Building Bazley's bound for ¹Σg⁺, ³Σu⁺ and ¹Σu⁺ in He₂H₂⁴⁺ (line with spacings R, 2R and R, R = 1.5 bohr)

Two electrons move in the continuum around fixed nuclei: H(1), He(1), He(2) and H(2) lie on a line in that order, with spacings R, 2R and R, where R = 1.5. In atomic units Ĥ = h₁ + h₂ + 1/r₁₂, with h = −∇²/2 − 1/r_H(1) − 2/r_He(1) − 2/r_He(2) − 1/r_H(2). Energies omit the nuclear repulsion, 2·2/1.5 + 4/3 + 2·2/4.5 + 1/6 ≈ 5.056. The point group is D∞h, of whose rotations about the z axis only multiples of 45° are used to sort the states. In each of the sectors ¹Σg⁺ (totally symmetric), ³Σu⁺ (transforming like z) and ¹Σu⁺, the levels are E₀ ≤ E₁ ≤ …, with each multiplet counted once. Which configurations carry the lower bound on E₀?

Bounds are rounded outwards (lower ones down, upper ones up). Gaps and percentages come from the printed numbers.

The states of h below −0.94 are counted by the eigenvalues above 1 of its Birman–Schwinger kernel. Expanding that in 2024 Sturmians, with a bound on the rest, shows that eigenvalue number 24 is at most 0.978, so there are only 23: 5×σg + 4×σu + 3×πu + 2×πg + δg + δu. Gaussian orbitals |i⟩ approximate those, and 2×σg + 3×σu + 2×πu + πg more, marked °, allow for correlation. Bounds on their residuals prove h ≥ Σ eᵢ|i⟩⟨i| − 0.94(1 − P), where P projects on all 34. These are the main ones used below, with their radius about the centre of charge, their mean inverse distance from each kind of centre (which shows where they sit) and their e:

orbital | √⟨r²⟩ | ⟨1/r_H(1)⟩ | ⟨1/r_He(1)⟩ | e
1σg | 1.75 | 0.46 | 1.15 | −3.591
1σu | 1.80 | 0.47 | 1.18 | −3.535
2σg | 2.52 | 0.61 | 0.53 | −2.178
2σu | 3.06 | 0.72 | 0.52 | −2.014
3σg | 2.6 | 0.40 | 0.60 | −1.758
3σu | 3.2 | 0.35 | 0.41 | −1.307
4σg | 3.2 | 0.37 | 0.40 | −1.281
4σu | 4.9 | 0.31 | 0.30 | −1.009
6σg° | 3.2 | 0.58 | 0.54 | −0.816
5σu° | 3.1 | 0.41 | 0.71 | −0.690
7σg° | 3.0 | 0.43 | 1.01 | −0.512
6σu° | 3.3 | 0.50 | 0.82 | −0.335
7σu° | 3.1 | 0.88 | 0.63 | −0.160

Without repulsion a configuration has its bare energy, the sum of its e. A state with an electron outside P is only known to lie above −3.591 − 0.94 = −4.531, a ceiling on every bound from these orbitals. Bazley's projection restores part of the repulsion: by Cauchy–Schwarz, 1/r₁₂ is at least the operator that is (Q r₁₂ Q)⁻¹ on a set Q of configurations and 0 elsewhere, so that replacement lowers every level. A bound is set either by an eigenvalue of the matrix inside Q or by something left outside. Q starts from the lowest configuration. Each later step adds the lowest one outside if that holds the bound down, and otherwise the one that gains most at that step. The first few give a certificate: with their bare energies D on a diagonal and a rounded matrix M ≥ Q r₁₂ Q, completing squares in D + M⁻¹ − x leaves as many negative ones as there are eigenvalues below x. That is done with the exact M⁻¹ and shown rounded, without terms under 0.0005, and rounding M and x can leave it a little below the table's row for the same configurations. The conclusions use each table's last row, and not these short certificates.

¹Σg⁺ has 7·8/2 (σg⊗σg) + 7·8/2 (σu⊗σu) + 5·6/2 (πu⊗πu) + 3·4/2 (πg⊗πg) + 1·2/2 (δg⊗δg) + 1·2/2 (δu⊗δu) = 79 configurations. From above, 256 correlated Gaussians give −6.8072, which leaves 0.3748 to recover from bare (1σg)².

added to Q | its bare energy | bound set by | E₀ ≥ | recovered
(1σg)² | −3.591 − 3.591 = −7.182 | (1σu)² | −7.070 | 29.9%
(1σu)² | −3.535 − 3.535 = −7.070 | Q's matrix | −6.823 | 95.8%
1σg 2σg | −3.591 − 2.178 = −5.769 | Q's matrix | −6.815 | 97.9%
1σg 4σg | −3.591 − 1.281 = −4.872 | Q's matrix | −6.814 | 98.2%
1σu 2σu | −3.535 − 2.014 = −5.549 | Q's matrix | −6.813 | 98.5%
1σg 6σg° | −3.591 − 0.816 = −4.407 | Q's matrix | −6.812 | 98.7%
1σu 5σu° | −3.535 − 0.690 = −4.225 | Q's matrix | −6.812 | 98.7%
all 79 |  | Q's matrix | −6.810 | 99.3%

For the first three, with x = −6.816:

rows of M | rows of M⁻¹, to four decimals | diagonal of D + M⁻¹ − x
2.15  −1.08  0.35 | 0.6206  0.2980  −0.0357 | 0.2546
−1.08  2.20  −0.41 | 0.2980  0.6111  0.0550 | 0.3571
0.35  −0.41  2.66 | −0.0357  0.0550  0.3891 | 1.4361

The quadratic form is about 1.436(v₃ − 0.025v₁ + 0.038v₂)² + 0.355(v₂ + 0.843v₁)² + 0.0013v₁². Outside Q nothing is below 1σu 2σu at −5.549, so E₀ ≥ −6.816, against the table's −6.815. Ignoring everything outside Q, (1σg)² alone, with its own ⟨r₁₂⟩, would give the false −7.182 + 1/2.145 ≈ −6.716. Using only M's diagonal would give −6.717, which is 0.0902 above the upper bound.

³Σu⁺ has 7·7 (σg⊗σu) + 5·3 (πu⊗πg) + 1·1 (δg⊗δu) = 65 configurations. From above, 256 correlated Gaussians give −6.8034, which leaves 0.3226 to recover from bare 1σg 1σu.

added to Q | its bare energy | bound set by | E₀ ≥ | recovered
1σg 1σu | −3.591 − 3.535 = −7.126 | Q's matrix | −6.819 | 95.2%
1σu 2σg | −3.535 − 2.178 = −5.713 | Q's matrix | −6.812 | 97.3%
1σg 2σu | −3.591 − 2.014 = −5.605 | Q's matrix | −6.810 | 98.0%
1σu 4σg | −3.535 − 1.281 = −4.816 | Q's matrix | −6.809 | 98.3%
1σu 6σg° | −3.535 − 0.816 = −4.351 | Q's matrix | −6.808 | 98.6%
1σg 6σu° | −3.591 − 0.335 = −3.926 | Q's matrix | −6.808 | 98.6%
1σg 4σu | −3.591 − 1.009 = −4.600 | Q's matrix | −6.807 | 98.9%
all 65 |  | Q's matrix | −6.806 | 99.2%

For the first three, with x = −6.811:

rows of M | rows of M⁻¹, to four decimals | diagonal of D + M⁻¹ − x
3.26  −0.53  0.39 | 0.3177  0.0509  −0.0226 | 0.0027
−0.53  2.86  −1.01 | 0.0509  0.4015  0.1201 | 1.4995
0.39  −1.01  3.21 | −0.0226  0.1201  0.3521 | 1.5581

The quadratic form is about 1.558(v₃ − 0.014v₁ + 0.077v₂)² + 1.490(v₂ + 0.035v₁)² + 0.0005v₁². Outside Q nothing is below 1σu 3σg at −5.293, so E₀ ≥ −6.811, against the table's −6.810.

¹Σu⁺ has 7·7 (σg⊗σu) + 5·3 (πu⊗πg) + 1·1 (δg⊗δu) = 65 configurations. From above, 256 correlated Gaussians give −6.0224, which leaves 1.1036 to recover from bare 1σg 1σu.

added to Q | its bare energy | bound set by | E₀ ≥ | recovered
1σg 1σu | −3.591 − 3.535 = −7.126 | Q's matrix | −6.210 | 83.0%
1σu 3σg | −3.535 − 1.758 = −5.293 | Q's matrix | −6.190 | 84.8%
1σg 2σu | −3.591 − 2.014 = −5.605 | Q's matrix | −6.177 | 86.0%
1σg 3σu | −3.591 − 1.307 = −4.898 | Q's matrix | −6.171 | 86.5%
1σg 5σu° | −3.591 − 0.690 = −4.281 | Q's matrix | −6.166 | 87.0%
1σu 7σg° | −3.535 − 0.512 = −4.047 | Q's matrix | −6.160 | 87.5%
1σg 7σu° | −3.591 − 0.160 = −3.751 | Q's matrix | −6.155 | 88.0%
all 65 |  | Q's matrix | −6.097 | 93.2%

For the first three, with x = −6.179:

rows of M | rows of M⁻¹, to four decimals | diagonal of D + M⁻¹ − x
1.092  −0.300  −0.212 | 0.9686  0.1252  0.0952 | 0.0216
−0.300  2.867  −0.718 | 0.1252  0.3865  0.0981 | 1.2725
−0.212  −0.718  3.100 | 0.0952  0.0981  0.3518 | 0.9258

The quadratic form is about 1.272(v₂ + 0.098v₁ + 0.077v₃)² + 0.918(v₃ + 0.093v₁)² + 0.0013v₁². Outside Q nothing is below 1σu 2σg at −5.713, so E₀ ≥ −6.179, against the table's −6.177.

Taking out of the full Q every configuration with an orbital of one symmetry lowers the bounds by:

orbitals | ¹Σg⁺ | ³Σu⁺ | ¹Σu⁺
σg | 0.372 (to bare (1σg)²) | 0.320 (to bare 1σg 1σu) | 1.029 (to bare 1σg 1σu)
σu | 0.260 (to bare (1σu)²) | 0.320 (to bare 1σg 1σu) | 1.029 (to bare 1σg 1σu)
πu | 0.001 | under 0.001 | 0.022
πg | under 0.001 | under 0.001 | 0.022
δg | under 0.001 | under 0.001 | under 0.001
δu | under 0.001 | under 0.001 | under 0.001

The full bounds took 57 s. In the vector that attains each (uncertified), the slack comes from the projected repulsion and from replacing h by e. Those two parts reach from the unrounded bound up to that vector's own true energy, and so need not add up to the gap to the Gaussians' upper bound. That gap is also given relative to the ionization energy (the ion's ground energy, from a separate trial function, less this level's upper bound: −3.591 + 6.807 = 3.216 for ¹Σg⁺, −3.591 + 6.803 = 3.212 for ³Σu⁺, −3.591 + 6.022 = 2.431 for ¹Σu⁺).

sector | leading weights | true − projected repulsion | ⟨h₁ + h₂⟩ − bare | gap
¹Σg⁺ | (1σg)² 0.576, (1σu)² 0.421, 1σg 2σg 0.0018 | 0.3232 − 0.3217 = 0.0015 | 0.0011 | 0.0028 (0.087%)
³Σu⁺ | 1σg 1σu 0.997, 1σu 2σg 0.0015, 1σg 2σu 0.00051 | 0.3181 − 0.3171 = 0.0010 | 0.0011 | 0.0026 (0.081%)
¹Σu⁺ | 1σg 1σu 0.958, 1σu 3σg 0.017, 1σg 2σu 0.014 | 1.0340 − 0.9475 = 0.0865 | 0.0051 | 0.0746 (3.1%)